Two electrons in a triple well, in one dimension

Two electrons (ħ = m = 1) move in the continuum on the whole line, in the potential v(x) = −2/cosh²(x + 2.75) − 2.5/cosh²(x − 0.25) − 2/cosh²(x − 2.75). They have the softened Coulomb repulsion w(r) = 0.5/√(r² + 1). E is the lowest singlet, and E′ the lowest triplet.

Bounds, including those on v, orbital energies and Onsager's cost, are rounded outwards (lower ones down, upper ones up). Gaps and the percentage recovered come from the printed numbers.

Cutting the line at ±8 with Neumann conditions can only lower E, and v ≥ −0.001 outside. With one or two electrons out there, their repulsion dropped and the rest bounded as below, the energy is at least −1.787 − 0.001 = −1.788 or −2 × 0.001 = −0.002. So a lower bound for |x| < 8 holds on the whole line, up to −1.788.

Inside the cuts, orbitals 1 to 4 have energies of at least −1.787, −1.334, −1.242, −0.487. Dropping w gives E ≥ −2 × 1.787 = −3.574.

Onsager: w is positive definite, so the two electrons with countercharges 0.2, 1.3 and 0.5 at −2.75, 0.25 and 2.75 have energy ≥ 0, self-terms included. In place of their repulsion, v gains 0.2w(|x + 2.75|) + 1.3w(|x − 0.25|) + 0.5w(|x − 2.75|), at a cost of ½(2 + 0.2² + 1.3² + 0.5²)w(0) + 0.65w(2.5) + 0.26w(3) + 0.1w(5.5) ≤ 1.166. The new levels inside the cuts give E ≥ −2 × 1.122 − 1.166 = −3.410, recovering 46% of w's effect (about 0.359).

A preliminary trial state gives E ≤ −3.21. Bazley's inequality w ≥ P[P(w + c)⁻¹P]⁻¹P − c holds for any projection P and shift c > 0. If P keeps the orbital products with energy under the cutoff −3.21 + c, all others stay at or above −3.21, and a finite matrix gives the bound. For the orbitals (1,1) alone, ⟨w⟩ ≈ 0.373 would become 1/2.570 − 0.05 ≈ 0.339 at c = 0.05. The cutoff −3.16 keeps one singlet and gives −3.234. The best trial state's main configurations in the first eight orbitals have these uncertified weights.
orbitals | energy | in that matrix's lowest state | in the best trial state
(1,1) | −2 × 1.787 = −3.574 | 1.0000 | 0.9694
(1,3) | −1.787 − 1.242 = −3.029 | left out | 0.0227
(1,2) | −1.787 − 1.334 = −3.121 | left out | 0.0036
(2,2) | −2 × 1.334 = −2.668 | left out | 0.0023
(2,3) | −1.334 − 1.242 = −2.576 | left out | 0.0005
(1,4) | −1.787 − 0.487 = −2.274 | left out | 0.0005
(3,3) | −2 × 1.242 = −2.484 | left out | 0.0003
all others | – | under 0.0005 | 0.0007

Rayleigh–Ritz with walls at ±8 gives upper bounds, and gaps are relative to w's effect, 0.359.
c | cutoff | Neumann states | lower | upper | gap | time
0.05 | −3.16 | 1 | −3.234 | −3.199 | 9.7% | 40 ms
0.5 | −2.71 | 3 | −3.2181 | −3.2098 | 2.3% | 30 ms
1.5 | −1.71 | 11 | −3.2152 | −3.2137 | 0.42% | 40 ms
3 | −0.21 | 33 | −3.21467 | −3.21439 | 0.078% | 40 ms
10 | 6.79 | 190 | −3.2145881 | −3.2145833 | 0.0013% | 80 ms
At the fixed cutoff −0.21, c = 0.15 gives −3.216666, c = 1.5 gives −3.214922, c = 3 gives −3.214668 and c = 3.3 gives only the omitted states' −0.21 − 3.3 = −3.51. Altogether −3.2145881 ≤ E ≤ −3.2145833.

The same method encloses the other state.
state | bound without w (inside the cuts) | main orbitals and weight | lower | upper | minus E
lowest triplet | −3.121 | (1,2), 93% | −2.9355321 | −2.9355299 | [0.2790512, 0.2790582]

Other repulsions give:
w | E | E′ − E
0.05/√(r² + 1) | [−3.53529, −3.53528] | [0.43503, 0.43506]
0.125/√(r² + 1) | [−3.47997, −3.47996] | [0.40831, 0.40834]
0.25/√(r² + 1) | [−3.38927, −3.38925] | [0.36426, 0.36429]
0.75/√(r² + 1) | [−3.05142, −3.05141] | [0.20044, 0.20047]